Which solvable potential comes closest to a sum of two powers in two dimensions?

In the continuum in two dimensions, H = −∇² + V(r) (ħ = 1, mass ½), with V(r) = √r − 15/r. With n radial nodes, bound the levels (n = 0, m = 0), (n = 1, m = 0), (n = 1, |m| = 1) and (n = 2, m = 0) by pointwise comparison with solvable potentials. Errors, in brackets, are relative to the kinetic energy.

Bounds are rounded outwards (lower ones down, upper ones up); bounds on U − W may have an extra margin. Errors and the gap come from the printed numbers.

Let U be V plus the centrifugal term. If U − W ≥ c everywhere, min–max puts each level above c plus W's level, and U − W ≤ c puts it below. Each c is proved in interval arithmetic, for rounded parameters. Only some of the forms tried are listed. On each side the last is the best, leaving aside any that barely improves on a simpler one. Errors are measured from the middle of the node count's interval.

For n = 0, m = 0, U = √r − 15/r − 0.25/r², and a validated node count gives −224.758 < E < −224.757, with a kinetic energy near 225.
- The Coulomb form, W = s(s − 1)/r² − b/r, has the level −b²/(2n + 2s)². With s = 0.5 and b = 15: W = −0.25/r² − 15/r and U − W ≥ −0.007, tightest at r = 0. Adding −(15/1)² ≈ −225.000 gives E ≥ −225.01 (0.11%).
- From below, the search found no gain from moving s away from 0.5 in the Coulomb form.
- The oscillator form, W = s(s − 1)/r² + b²r², has the level b(4n + 2s + 1). With s = 0.5 and b = 55.4: W = −0.25/r² + 3069.16r² and U − W ≤ −166.6, tightest at r ≈ 0.13. Adding 55.4·2 ≈ 110.8 gives E ≤ −55 (75%).
- From above, the search found no gain from moving s away from 0.5 in the oscillator form.
The gap is 76%. This is how far the two best curves lie from U:
r | 0.0072 | 0.023 | 0.056 | 0.11 | 0.19
probability inside r | 2% | 15% | 50% | 84% | 98%
Coulomb, below | 0.09 | 0.2 | 0.2 | 0.3 | 0.4
oscillator, above | 1917 | 487 | 111 | 7 | 23

For n = 1, m = 0, U = √r − 15/r − 0.25/r², and a validated node count gives −24.336 < E < −24.335, with a kinetic energy near 25.3.
- Coulomb, with s = 0.5 and b = 15.1: W = −0.25/r² − 15.1/r and U − W ≥ 0.877, tightest at r ≈ 0.34. Adding −(15.1/3)² ≈ −25.334 gives E ≥ −24.46 (0.49%).
- The trigonometric Rosen–Morse form, W = s(s − 1)α²/sin²(αr) − bα cot(αr), has the level −b²/(2n + 2s)² + α²(n + s)² inside a wall at π/α. With α = 0.14, s = 1 and b = 16.2: W = −2.268 cot(0.14r) and U − W ≤ 2.06, tightest at r ≈ 9.1. Adding 0.28² − (16.2/4)² ≈ −16.32 gives E ≤ −14.2 (40%).

For n = 1, |m| = 1, U = √r − 15/r + 0.75/r², and a validated node count gives −7.9388 < E < −7.9387, with a kinetic energy near 9.52.
- Coulomb, with s = 1.5 and b = 15.4: W = 0.75/r² − 15.4/r and U − W ≥ 1.392, tightest at r ≈ 0.86. Adding −(15.4/5)² ≈ −9.486 gives E ≥ −8.10 (1.7%).
- Oscillator, with s = 1.5 and b = 1.06: W = 0.75/r² + 1.1236r² and U − W ≤ −10.567, tightest at r ≈ 1.9. Adding 1.06·8 ≈ 8.480 gives E ≤ −2.08 (62%).
- Trigonometric Rosen–Morse, with α = 0.28, s = 1.5 and b = 15: W = 0.0588/sin²(0.28r) − 4.2 cot(0.28r) and U − W ≤ 0.6095, tightest at r ≈ 1.5. Adding 0.7² − (15/5)² ≈ −8.5100 gives E ≤ −7.900 (0.41%).

For n = 2, m = 0, U = √r − 15/r − 0.25/r², and a validated node count gives −7.907 < E < −7.906, with a kinetic energy near 9.54.
- Coulomb, with s = 0.5 and b = 15.4: W = −0.25/r² − 15.4/r and U − W ≥ 1.392, tightest at r ≈ 0.86. Adding −(15.4/5)² ≈ −9.486 gives E ≥ −8.10 (2.0%).
- Trigonometric Rosen–Morse, with α = 0.2, s = 1 and b = 15.8: W = −3.16 cot(0.2r) and U − W ≤ 1.34, tightest at r ≈ 0.94. Adding 0.6² − (15.8/6)² ≈ −6.574 gives E ≤ −5.23 (28%).

By these comparisons, the step from (n = 1, |m| = 1) up to (n = 2, m = 0) is between −0.2 and 2.9, which leaves their order open.